Two coupled potential curves

A particle on the line with two internal states has H = −d²/dx² + [[V₁, C], [C, V₂]] (ħ²/2m = 1), with V₁ = 4x² + 2x, V₂ = 9x² − 6x and C = 2. Enclose its lowest energy E₀.

Bounds are rounded outwards (lower ones down, upper ones up). Gaps and percentages come from the rounded numbers as printed.

Each channel obeys −d²/dx² ≥ W′ − W² with a W of its own. So with Uᵢ = Vᵢ + Wᵢ′ − Wᵢ², H ≥ E if U₁ > E and (U₁ − E)(U₂ − E) ≥ C² everywhere.

The uncoupled oscillators' W₁ = 2x + 1/2 and W₂ = 3x − 1 give the constants 7/4 and 2, so E₀ ≥ 15/8 − √((1/8)² + 4) = 15/8 − √257/8 > −0.129.

Take W₁ = 23x/12 + 5/24 and W₂ = 35x/12 − 3/4, and E = 0. Then
  U₁ − E = 47x²/144 + 173x/144 + 1079/576 = (47/144)(x + 173/94)² + 433/564
  U₂ − E = 71x²/144 − 13x/8 + 113/48
  (U₁ − E)(U₂ − E) − C² = 3337x⁴/20736 + 1285x³/20736 − 21587x²/82944 − 2983x/13824 + 11335/27648 = (x − 1)²[(3337/20736)(x + 7959/6674)² + 43557/427136] + (1/64)(x + 143/72)² + 5807/331776
so E₀ ≥ 0.

Upper bound. Put exp(−a(x − bᵢ)²/2) in channel i, with overlap exp(−a(b₁ − b₂)²/4). For a = 5/2, b₁ = 0 and b₂ = 1/4, the channels' energies are 5/4 + 4/5 = 41/20 and 5/4 + 9/5 − 15/16 = 169/80, and their coupling is 2e^(−5/128). So E₀ ≤ 333/160 − √((1/32)² + 4e^(−5/64)) < 0.158.

So 0.000 ≤ E₀ ≤ 0.158, a gap of 6.7% of the height above the lower adiabatic curve's minimum (2.37). Numerically (uncertified) E₀ ≈ 0.0998. On the same scale the lower bounds −0.129 and 0.000 miss it by 9.7% and 4.2%, and the upper by 2.5%.